Temple's bound for HeH₂³⁺ as a bent triatomic

Nuclei 1–3, of charges 2, 1, 1, are fixed in the xy plane with R₁₂ = 2.5, R₂₃ = 2.5 and an angle of 120° at 2, which the x axis bisects. An electron in ℝ³, at distances r₁, r₂, r₃ from them, has H = −½Δ − 2/r₁ − 1/r₂ − 1/r₃ in atomic units. We enclose its ground energy E from a trial function's mean ⟨H⟩ and variance σ².

Bounds are rounded outwards (lower ones down, upper ones up), and gaps come from the printed numbers. Each basis's ⟨H⟩ and Eckart's numerator are rounded up, and ρ and Eckart's denominator down.

The point group is Cs, and no two sites are equivalent. The distances, which the sums use unrounded, are
site | to 1 | to 2 | to 3 | others' charge/distance, summed | ⟨H⟩ in its 1s orbital
1 | 0 | 2.5 | 4.33 | 0.631 | −2.63
2 | 2.5 | 0 | 2.5 | 1.20 | −1.67
3 | 4.33 | 2.5 | 0 | 0.862 | −1.35

The ground state has no node, so the group leaves it unchanged, and all trial functions below are invariant too. If ρ is at most the next level of that symmetry, then ⟨(H−E)(H−ρ)⟩ ≥ 0, so E ≥ ⟨H⟩ − σ²/(ρ − ⟨H⟩) once ⟨H⟩ < ρ. Birman–Schwinger with N Sturmian shells on each of the 3 sites and a bounded tail certifies these floors under the first three such levels:
N | lowest | second | third | time
2 | −3.56 | −2.09 | −1.98 | 20 ms
4 | −2.94 | −1.73 | −1.40 | 20 ms
6 | −2.76 | −1.70 | −1.31 | 50 ms
8 | −2.71 | −1.68 | −1.29 | 0.1 s
12 | −2.67 | −1.68 | −1.28 | 1.6 s
13 | −2.658 | −1.673 | −1.279 | 2.4 s
So take ρ = −1.68.

As a first trial function u, add up
3e^(−0.4r₁²) + 10e^(−2r₁²) + 7e^(−12r₁²).
With T = −½Δ and V = T − H, normalized u has ⟨T⟩ = 1.846, ⟨V⟩ = 4.454, ‖Tu‖² = 12.525, 2⟨Tu,Vu⟩ = 35.491 and ⟨V²⟩ = 33.185. So ⟨H⟩ is in [−2.608, −2.607] and σ² = ‖Hu‖² − ⟨H⟩² ≈ 12.525 − 35.491 + 33.185 − 6.801, from unrounded integrals, is at most 3.42, which gives E ≥ −2.608 − 3.42/0.927 ≥ −6.30.

Now give each site Gaussians with exponents 0.1×2.5ʲ, j = 0–31 for s, 1–10 for p, 1–6 for d and 2–4 for f, and keep their combinations of that symmetry; the interval integrals take 1.8 s. Temple uses the Ritz vector, and Lehmann's bound is Temple's maximized over the basis, which grows in j or in angular momentum, whichever gives the smaller σ². The split is the percentage of σ² within 0.06 of a site, from 0.06 to 0.6, and beyond 0.6 (uncertified).
basis | size | ⟨H⟩ | σ² ≤ | split | Temple | Lehmann | its gap/(−E)
s, j≤3 | 12 | −2.463 | 4.04 | 40/53/7 | −7.63 | −5.25 | 106%
s, j≤6 | 21 | −2.628 | 2.87 | 88/12/<1 | −5.66 | −4.18 | 59%
s, j≤10 | 33 | −2.633 | 0.577 | 97/1/2 | −3.24 | −3.11 | 18%
s, j≤15 | 48 | −2.6338 | 0.0707 | 84/2/14 | −2.708 | −2.706 | 2.7%
s, j≤20 | 63 | −2.6338 | 0.0175 | 35/8/57 | −2.653 | −2.650 | 0.61%
sp, j≤20 | 123 | −2.63895 | 0.00703 | 85/1/14 | −2.6463 | −2.6461 | 0.27%
sp, j≤25 | 138 | −2.63895 | 0.00170 | 37/5/58 | −2.6408 | −2.6405 | 0.059%
spd, j≤25 | 192 | −2.639167 | 0.000750 | 81/2/17 | −2.63995 | −2.63992 | 0.029%
spd, j≤31 | 210 | −2.639167 | 0.000188 | 22/9/69 | −2.63937 | −2.63934 | 0.0066%
spdf, j≤31 | 246 | −2.6391773 | 0.000104 | 38/11/51 | −2.639286 | −2.639276 | 0.0037%
In the last row Temple's bound is 0.000104/0.959 ≈ 0.00011 under ⟨H⟩, and beats the Sturmian floor −2.658.

Raising the top exponent from 954 to 93132 divides σ² by 8.2 and lifts Temple's bound by 0.53, while the unrounded ⟨H⟩ moves by 2×10⁻⁵. A missing cusp costs variance in proportion to (charge × ψ)² at the site. The best ψ has |ψ| = 1.6 at {1}, |ψ| = 0.052 at {2} and |ψ| = 0.0028 at {3}, which, counting every site, predicts shares of 100%, <1% and <1%; within 0.06 of the sites, the row s, j≤10 has 100%, <1% and <1%. In the row s, j≤6, Lehmann's vector cuts Temple's error, measured from −2.6391773, 2.0-fold although only 45% of it is the wanted state; 49% is the last row's second Ritz state, at −1.67.

Leaving out some of the 246 functions moves the two unrounded bounds as follows:
left out | ⟨H⟩ rises by | Lehmann falls by
j>10 | 2.2×10⁻⁵ | 0.30
exponents up to 0.25 | 0.0023 | 0.0035
p | 0.0032 | 0.0025
d | 0.00019 | 0.00055
f | 1.0×10⁻⁵ | 6.2×10⁻⁵
those on {1} | 0.72 | 0.55
those on {2} | 0.00065 | 0.00044
those on {3} | 2.3×10⁻⁶ | 3.2×10⁻⁶

With ρ = −2.09 from N = 2, Temple's last gap would be 0.00019 in place of 0.00011. Lehmann's method with two levels under ρ = −1.28 gives E ≥ −2.639247. Its floor for the second level of this symmetry, with the second Ritz value, puts that level in [−1.66960, −1.66943], which is [0.96957, 0.96982] above E. By Eckart's inequality, at most (⟨H⟩ − E)/(ρ − E) ≤ 7.0×10⁻⁵/0.959 ≤ 7.3×10⁻⁵ of the last Ritz vector's squared norm lies outside the true state. Altogether −2.639247 ≤ E ≤ −2.6391773.